Casimir bounds for spins 1 on a butterfly

All 4 sites have spin s = 1. H = Σ J Sᵢ·Sⱼ over 5 bonds:
J = 2 on 1–2
J = 1 on 1–3, 1–4, 2–3, 2–4
Bound E₀, the lowest of its 81 energies, by splitting H into solvable pieces.

Bounds are rounded outwards (lower ones down, upper ones up). Gaps come from the printed bounds.

If H is a sum of pieces, E₀ is at least the sum of their lowest eigenvalues. S(A) sums the spins on the sites A, so S(A)² = Σ s(s+1) + 2Σ Sᵢ·Sⱼ. Two such spins of sizes a and b, coupled to c (written a ⊗ b → c), have S(A)·S(B) = [c(c+1) − a(a+1) − b(b+1)]/2. Images are under the 4 symmetries generated by (3 4) and (1 2).

Minimizing each bond, E₀ ≥ −2×1×(1 + 1) − 4×1×(1 + 1) = −12. That would need S₁·S(2,3,4) = −3×2 = −6, below its minimum −4.

A star is a site with some of its neighbours. A linear program shares the couplings among stars:
  S₁·S(2,3,4) ≥ −1×(3 + 1) = −4; likewise S₂·S(1,3,4)
Pairs in several pieces get their full J: 2×1 = 2 on 1–2 (and pairs equivalent by symmetry). So E₀ ≥ −2×4 = −8. No weights do better: ⟨Sᵢ·Sⱼ⟩ = −2 on 1–2; −1 on 1–3, 1–4, 2–3, 2–4 obeys all such inequalities at this energy. But it makes S(1,2,3)² = 6 + 2×(−2 − 2×1) = −2, below its minimum 0.

Adding triangles:
  0.5 S(1,2,3)² ≥ 0; likewise S(1,2,4)²
Pairs in several pieces get their full J: 2×1 = 2 on 1–2 (and pairs equivalent by symmetry). Subtract the squares' s(s+1) terms, 3×2 = 6. So E₀ ≥ −6. Bicliques such as S(1,2)·S(3,4) gain nothing.

S(A)², S(B)² and S(A)·S(B) commute, so mixed pieces are solvable too, bonded or not:
  S(1,2)·S(3,4) + S(1,2)² is least at 1 ⊗ 2 → 1: (−3) + 2 = −1
Subtract the squares' s(s+1) terms, 2×2 = 4. So E₀ ≥ −1 − 4 = −5.

Any state's mean energy bounds E₀ from above. A collinear state with 2 down frustrates 1–3, 1–4 and gives −2 − 2×1 + 2×1 = −2. In a coupled state Sᵢ acts as gᵢS(A) (projection theorem), with g = 1 at first. Joining A to B adds the energy K times the product S(A)·S(B), where K = Σ J gᵢgⱼ over the bonds between them:
  Align S(3,4) to 2: g = 1/2.
  S₁ with S₂, 1 ⊗ 1 → 1: product (2 − 2 − 2)/2 = −1, K = 2, energy −2; g scales by 1/2 and 1/2.
  S(1,2) with S(3,4), 1 ⊗ 2 → 1: product (2 − 2 − 6)/2 = −3, K = 4×1×(1/2)×(1/2) = 1, energy −3.
So E₀ ≤ −2 − 3 = −5, with S = 1.

method | certified E₀ | relative gap to −5.0000
5 bonds | ≥ −12.0000 | 140%
+ 10 stars | ≥ −8.0000 | 60%
+ 2 triangles | ≥ −6.0000 | 20%
+ 1 biclique | ≥ −6.0000 | 20%
1 piece as above | ≥ −5.0000 | 0
SDP, ⟨O†O⟩ ≥ 0 for O linear in the spins (3 moments, <0.1 s) | ≥ −6.0001 | 20%
SDP, O quadratic (12 moments, <0.1 s) | ≥ −5.0143 | 0.29%
collinear | ≤ −2.0000 | 60%
coupled | ≤ −5.0000 | 0

The bounds meet: E₀ = −5 exactly, and the coupled state minimizes every piece of the last split at once.